Gap of a frustration-free condensate with 4 modes

N bosons with annihilators a, b, c, d have the Hamiltonian H/N, where H = B₁†B₁ + 2B₂†B₂ + B₃†B₃ + 2B₄†B₄ + B₅†B₅ + B₆†B₆ and
B₁ = a² − 2ab
B₂ = a² − 4b²
B₃ = ac − 2bc
B₄ = ad − 2bd
B₅ = 2bc − bd
B₆ = 4c² − d²
Bound the least nonzero level Δ as N → ∞.

All bounds are rounded outwards (lower ones down, upper ones up). The percentage width comes from the printed bounds.

H is a sum of positive terms hᵢⱼ, one for each pair of particles. On monomials in the creation operators it acts by differentiation, and is an integer matrix. It conserves n(c) + n(d). Two particles: H = [[6,−2,−16], [−4,4,0], [−16,0,64]] on a²,ab,b²; H = [[1,0,−2,0], [0,2,0,−4], [−2,0,8,−2], [0,−4,−2,9]] on ac,ad,bc,bd; H = [[32,−8], [−8,2]] on c²,d²; and H = 0 on any other pair. So a pair term has norm at most 68.129.

Upper bounds. A condensate φ on which every B vanishes has zero energy. Move one boson to an eigenvector of the weighted sum of ∇B∇Bᵀ/|φ|². That state is an eigenstate of H/N up to an error of order 1/√N, so each nonzero eigenvalue x is at least Δ. A search for condensates with low x gave these examples. By amplitudes a:b:c:d,
2:1:0:0 has [[36,−72,0,0], [−72,144,0,0], [0,0,4,−2], [0,0,−2,1]]/5, x²(x − 1)(x − 36) = 0, so Δ ≤ 1.
0:0:1:−2 has [[9,−18,0,0], [−18,52,0,0], [0,0,64,32], [0,0,32,16]]/5, x(x − 16)(25x² − 305x + 144) = 0, so Δ ≤ (61 − √3145)/10 ≤ 0.4920.
12:6:1:2 has [[1305,−2610,0,0], [−2610,5220,0,0], [0,0,208,−104], [0,0,−104,52]]/185, x²(37x − 52)(37x − 1305) = 0, so Δ ≤ 52/37.
2:1:1:2 has [[45,−90,0,0], [−90,180,0,0], [0,0,68,−34], [0,0,−34,17]]/10, x²(2x − 17)(2x − 45) = 0, so Δ ≤ 17/2.
2:1:2:4 has [[72,−144,0,0], [−144,288,0,0], [0,0,260,−130], [0,0,−130,65]]/25, x²(x − 13)(5x − 72) = 0, so Δ ≤ 13.

Lower bounds. H² sums products of pair terms that coincide (≥ 0), share one particle (T) or are disjoint (R ≥ 0). If T + tR ≥ κH for n particles and some fixed t, averaging over the n-subsets of N particles gives T + tR(n − 3)/(N − 3) ≥ κH(N − 2)/(n − 2). For large N the left side is at most H², so Δ ≥ κ/(n − 2). For n = 3, κ is the least generalized eigenvalue away from the zero mode. On the classes of connected states on which H acts:
a³,a²b,ab²,b³: H = [[18,−4,−16,0], [−12,14,−4,−48], [−48,−4,72,0], [0,−16,0,192]], T = [[240,−24,−304,192], [−72,680,−176,−6528], [−912,−176,1568,0], [192,−2176,0,24576]], 11κ³ − 1748κ² + 45296κ − 257920 = 0, κ = 8.093
a²c,a²d,abc,abd,b²c,b²d: H = [[8,0,−4,0,−16,0], [0,10,0,−6,0,−16], [−8,0,13,−2,−4,0], [0,−12,−2,15,0,−8], [−16,0,−2,0,80,−4], [0,−16,0,−4,−4,82]], T = [[42,0,−14,4,−272,64], [0,88,4,−22,64,−304], [−28,8,112,−22,−272,24], [8,−44,−22,188,24,−560], [−272,64,−136,12,2184,−580], [64,−304,12,−280,−580,2474]], κ = −6.763
ac²,acd,ad²,bc²,bcd,bd²: H = [[34,0,−8,−4,0,0], [0,3,0,0,−6,0], [−8,0,6,0,0,−8], [−4,0,0,48,−2,−8], [0,−6,0,−4,17,−4], [0,0,−8,−8,−2,20]], T = [[138,0,−48,−292,4,96], [0,20,0,8,−58,16], [−48,0,56,96,8,−120], [−292,4,96,1160,−80,−264], [8,−58,16,−160,168,−48], [96,8,−120,−264,−24,266]], 750κ⁵ − 34343κ⁴ + 449053κ³ − 1598524κ² − 2444236κ + 8072368 = 0, κ = −2.207
c³,cd²: H = [[96,−8], [−24,2]], T = [[6144,−512], [−1536,128]], κ = 64
c²d,d³: H = [[32,−24], [−8,6]], T = [[128,−96], [−32,24]], κ = 4
That proves nothing.
For n = 4, t = 1, κ is the least generalized eigenvalue away from the zero mode. On the classes of connected states on which H acts:
a⁴,a³b,a²b²,ab³,b⁴: H = [[36,−6,−16,0,0], [−24,30,−8,−48,0], [−96,−12,86,−6,−96], [0,−48,−4,204,0], [0,0,−16,0,384]], T + R = [[1176,−144,−784,384,1536], [−576,2472,−336,−7824,768], [−4704,−504,5840,−1296,−38400], [1536,−7824,−864,30816,0], [1536,192,−6400,0,122880]], κ = 21.69
the 8 states connected to a³c: κ = −5.658
the 9 states connected to a²c²: κ = −5.538
the 8 states connected to ac³: κ = −1.884
c⁴,c²d²,d⁴: H = [[192,−8,0], [−48,34,−48], [0,−8,12]], T + R = [[30720,−1536,384], [−9216,768,−576], [384,−96,120]], κ² − 170κ + 1536 = 0, κ = 85 − √5689
c³d,cd³: H = [[96,−24], [−24,6]], T + R = [[6528,−1632], [−1632,408]], κ = 68
That proves nothing.

Lower bounds on Δ as n grows. Knabe's version uses only the n-particle gap ε and the pair term's norm, and the other columns are κ/(n − 2):
n | largest matrix | gap ε of H ≥ | Knabe (ε − 68.129)/(n − 2) | t = 0 | t = 1 | t = 100 | seconds
3 | 6 | 1.04 | none | fails (≈ −6.8) | fails (≈ −6.8) | fails (≈ −6.8) | 0.03
4 | 9 | 1.483 | none | fails (≈ −3.2) | fails (≈ −2.8) | fails (≈ −0.035) | 0.03
5 | 12 | 1.945 | none | fails (≈ −2.2) | fails (≈ −1.6) | 0.325 | 0.04
7 | 20 | 2.907 | none | fails (≈ −1.3) | fails (≈ −0.34) | 0.461 | 0.06
10 | 36 | 4.381 | none | fails (≈ −0.65) | 0.194 | 0.4824 | 0.1
15 | 72 | 6.843 | none | fails (≈ −0.20) | 0.314 | 0.4868 | 0.3
25 | 182 | 11.76 | none | 0.145 | 0.393 | 0.4891 | 2

So 0.4891 ≤ Δ ≤ 0.4920, a width of 0.59% of the upper bound. A worst state (uncertified) at n = 25, t = 100 has mean composition 3:1:19:77%, against 0:0:20:80% for the best condensate above.